Lehmann's and Ritz's bounds from two functions for a three-term power-law potential in two dimensions

(a) A particle in two dimensions has H = −∇² + V with V = r/10 − 16/r + 1/r² (ħ²/2m = 1). E₀ < E₁ < … are its levels among radial states. Enclose E₀ and E₁ with 2 × 2 matrices.
(b) As in (a), with V = r/2 − 16/r + 1/r².

Bounds, including those on roots, are rounded outwards (lower ones down, upper ones up). Percentage gaps come from the rounded numbers as printed.

(a) Here ∇²ψ = ψ″ + ψ′/r, with weight r.

The Kratzer potential V₀ = 1/r² − 33/(2r) has levels eₙ = −1089/(4(2n + 3)²). Since
  r(V − V₀ − 2/5) = r²/10 − 2r/5 + 1/2 = (1/10)(r − 2)² + 1/10 ≥ 0
min–max gives E₂ ≥ −1089/196 + 2/5 = −5053/980 > −16/3.

Put K = H + 16/3, and take χ₁ = φ = r e^(−3r) and χ₂ = rφ. Then Kχ₁ = (r/10 − 11/3 − 7/r)φ and Kχ₂ = (r²/10 − 11r/3 − 1 − 3/r)φ. Averaging over the normalized φ², ⟨rⁿ⁺¹⟩/⟨rⁿ⟩ = (n + 4)/6, so ⟨1/r²⟩ = 6, ⟨1/r⟩ = 2, ⟨r⟩ = 2/3, ⟨r²⟩ = 5/9, ⟨r³⟩ = 5/9 and ⟨r⁴⟩ = 35/54. Then
  A₁₁ = (χ₁, Kχ₁) = ⟨r/10 − 11/3 − 7/r⟩ = 1/15 − 11/3 − 14 = −88/5
  A₁₂ = (χ₁, Kχ₂) = ⟨r²/10 − 11r/3 − 1 − 3/r⟩ = 1/18 − 22/9 − 1 − 6 = −169/18
  A₂₂ = (χ₂, Kχ₂) = ⟨r³/10 − 11r²/3 − r − 3⟩ = 1/18 − 55/27 − 2/3 − 3 = −305/54
  B₁₁ = (Kχ₁, Kχ₁) = ⟨r²/100 − 11r/15 + 542/45 + 154/(3r) + 49/r²⟩ = 1/180 − 22/45 + 542/45 + 308/3 + 294 = 73481/180
  B₁₂ = (Kχ₁, Kχ₂) = ⟨r³/100 − 11r²/15 + 569r/45 + 871/30 + 18/r + 21/r²⟩ = 1/180 − 11/27 + 1138/135 + 871/30 + 36 + 126 = 35831/180
  B₂₂ = (Kχ₂, Kχ₂) = ⟨r⁴/100 − 11r³/15 + 596r²/45 + 101r/15 + 23 + 6/r + 9/r²⟩ = 7/1080 − 11/27 + 596/81 + 202/45 + 23 + 12 + 54 = 65089/648
and the overlaps are S = [[1, 2/3], [2/3, 5/9]]. A is negative definite, with determinant 3647/324.

Write E = −16/3 − s. Ritz's det(A + sS) = 0 is 36s² − 942s + 3647 = 0, with roots of at least 21.442 and 4.724. Lehmann's det(B + sA) = 0 is 937800s² − 27964860s + 114933421 = 0, with roots of at most 24.898 and 4.923. The latter is Ritz's method for 1/K on the vectors Kχ, and gives lower bounds on E₀ and E₁, since K has no third negative level.

So −30.232 ≤ E₀ ≤ −26.775 and −10.257 ≤ E₁ ≤ −10.057, gaps of 19% and 1.1% of the numerical spacing. The uncertified numerical values are −28.4070 and −10.1278.

(b) The Kratzer potential V₀ = 1/r² − 18/r has levels eₙ = −324/(2n + 3)². Since
  r(V − V₀ − 2) = r²/2 − 2r + 2 = (1/2)(r − 2)² ≥ 0
min–max gives E₂ ≥ −324/49 + 2 = −226/49 > −14/3.

Put K = H + 14/3, and take χ₁ = φ = r e^(−3r) and χ₂ = rφ. Then Kχ₁ = (r/2 − 13/3 − 7/r)φ and Kχ₂ = (r²/2 − 13r/3 − 1 − 3/r)φ. Averaging over the normalized φ², ⟨rⁿ⁺¹⟩/⟨rⁿ⟩ = (n + 4)/6, so ⟨1/r²⟩ = 6, ⟨1/r⟩ = 2, ⟨r⟩ = 2/3, ⟨r²⟩ = 5/9, ⟨r³⟩ = 5/9 and ⟨r⁴⟩ = 35/54. Then
  A₁₁ = (χ₁, Kχ₁) = ⟨r/2 − 13/3 − 7/r⟩ = 1/3 − 13/3 − 14 = −18
  A₁₂ = (χ₁, Kχ₂) = ⟨r²/2 − 13r/3 − 1 − 3/r⟩ = 5/18 − 26/9 − 1 − 6 = −173/18
  A₂₂ = (χ₂, Kχ₂) = ⟨r³/2 − 13r²/3 − r − 3⟩ = 5/18 − 65/27 − 2/3 − 3 = −313/54
  B₁₁ = (Kχ₁, Kχ₁) = ⟨r²/4 − 13r/3 + 106/9 + 182/(3r) + 49/r²⟩ = 5/36 − 26/9 + 106/9 + 364/3 + 294 = 15277/36
  B₁₂ = (Kχ₁, Kχ₂) = ⟨r³/4 − 13r²/3 + 133r/9 + 199/6 + 20/r + 21/r²⟩ = 5/36 − 65/27 + 266/27 + 199/6 + 40 + 126 = 827/4
  B₂₂ = (Kχ₂, Kχ₂) = ⟨r⁴/4 − 13r³/3 + 160r²/9 + 17r/3 + 27 + 6/r + 9/r²⟩ = 35/216 − 65/27 + 800/81 + 34/9 + 27 + 12 + 54 = 67657/648
and the overlaps are S = [[1, 2/3], [2/3, 5/9]]. A is negative definite, with determinant 3875/324.

Write E = −14/3 − s. Ritz's det(A + sS) = 0 is 36s² − 966s + 3875 = 0, with roots of at least 21.923 and 4.909. Lehmann's det(B + sA) = 0 is 279000s² − 8512140s + 36427507 = 0, with roots of at most 25.362 and 5.149.

So −30.029 ≤ E₀ ≤ −26.589 and −9.816 ≤ E₁ ≤ −9.575, gaps of 19% and 1.3% of the numerical spacing. The uncertified numerical values are −28.2573 and −9.6844.